Anticommutation bounds for the XY model on a closed ladder of 4 rungs with crossed diagonals

With Pauli matrices X, Y, Z on 8 sites, H is the sum of
4XᵢXⱼ + YᵢYⱼ on i–j = 1–2, 1–4, 1–5, 1–6, 1–8, 2–3, 2–5, 2–6, 2–7, 3–4, 3–6, 3–7, 3–8, 4–5, 4–7, 4–8, 5–6, 5–8, 6–7, 7–8
Bound its lowest eigenvalue E₀.

Bounds, including those on the stars' eigenvalues, are rounded outwards (lower ones down, upper ones up). Percentages come from the printed bounds.

The 40 terms alone give E₀ ≥ −20×4 − 20×1 = −100. If strings P anticommute in pairs, (Σ cP)² = Σ c². Split H into such groups, and add up their minima:
  4X₁X₂ + Y₂Y₇ ≥ −√17
  Y₁Y₂ + 4X₁X₄ ≥ −√17
  Y₁Y₄ + 4X₄X₇ ≥ −√17
  4X₁X₅ + Y₂Y₅ ≥ −√17
  Y₁Y₅ + 4X₂X₅ ≥ −√17
  4X₁X₆ + Y₁Y₈ ≥ −√17
  Y₁Y₆ + 4X₆X₇ ≥ −√17
  4X₁X₈ + Y₅Y₈ ≥ −√17
  4X₂X₃ + Y₃Y₇ ≥ −√17
  Y₂Y₃ + 4X₃X₄ ≥ −√17
  4X₂X₆ + Y₆Y₇ ≥ −√17
  Y₂Y₆ + 4X₂X₇ ≥ −√17
  Y₃Y₄ + 4X₃X₇ ≥ −√17
  4X₃X₆ + Y₅Y₆ ≥ −√17
  Y₃Y₆ + 4X₅X₆ ≥ −√17
  4X₃X₈ + Y₇Y₈ ≥ −√17
  Y₃Y₈ + 4X₇X₈ ≥ −√17
  4X₄X₅ + Y₄Y₇ ≥ −√17
  Y₄Y₅ + 4X₄X₈ ≥ −√17
  Y₄Y₈ + 4X₅X₈ ≥ −√17
So E₀ ≥ −20×√17 ≥ −82.463.

Or split H into stars, each with half of each of one site's bonds. Their lowest eigenvalues are at least −10.08 for {1…8}, so E₀ ≥ −80.64.

From above, take a stabilizer state with X₁X₂ = X₁X₄ = X₁X₆ = X₁X₈ = X₂X₃ = X₂X₅ = X₂X₇ = −1. Then X₃X₄ = X₁X₂·X₁X₄·X₂X₃ = −1, X₃X₆ = X₁X₂·X₁X₆·X₂X₃ = −1, X₃X₈ = X₁X₂·X₁X₈·X₂X₃ = −1, X₄X₅ = X₁X₂·X₁X₄·X₂X₅ = −1, X₄X₇ = X₁X₂·X₁X₄·X₂X₇ = −1, X₅X₆ = X₁X₂·X₁X₆·X₂X₅ = −1, X₅X₈ = X₁X₂·X₁X₈·X₂X₅ = −1, X₆X₇ = X₁X₂·X₁X₆·X₂X₇ = −1, X₇X₈ = X₁X₂·X₁X₈·X₂X₇ = −1, X₁X₅ = X₁X₂·X₂X₅ = +1 (frustrated), X₂X₆ = X₁X₂·X₁X₆ = +1 (frustrated), X₃X₇ = X₂X₃·X₂X₇ = +1 (frustrated) and X₄X₈ = X₁X₄·X₁X₈ = +1 (frustrated). The other 20 terms average 0, as each anticommutes with one of these (Y₁Y₂ with X₁X₄, Y₁Y₄ with X₁X₂, Y₁Y₅ with X₁X₂, Y₁Y₆ with X₁X₂, Y₁Y₈ with X₁X₂, Y₂Y₃ with X₁X₂, Y₂Y₅ with X₁X₂, Y₂Y₆ with X₁X₂, …). So E₀ ≤ −16×4 + 4×4 = −48.

Diagonalization certifies −48.53138 ≤ E₀ ≤ −48.53137. Relative to that upper bound, the groups are 70% off, the stars 66% and the stabilizer state 1.1%. A moment bound minimizes ⟨H⟩ requiring only ⟨O†O⟩ ≥ 0, for O in the span of 1 and:
  the 24 single Paulis (9 moments after symmetry): E₀ ≥ −60.001, 24% off
  the 40 terms, knowing only which anticommute (Lovász): E₀ ≥ −82.463, 70% off
  the terms, with their true products (25 moments): E₀ ≥ −48.984, 0.93% off
  + all strings on a site or bond (63 moments, 0.1 s): E₀ ≥ −48.579, 0.098% off
  + products of touching terms (88 moments, 2 s): E₀ ≥ −48.5314, <0.001% off
  + products of any two terms (166 moments, 37 s): E₀ ≥ −48.5314, <0.001% off

Uncertified means of each type of term:
term | Lovász | last relaxation | a ground state
XX | −0.970 | −0.593 | −0.593
YY | −0.243 | −0.053 | −0.053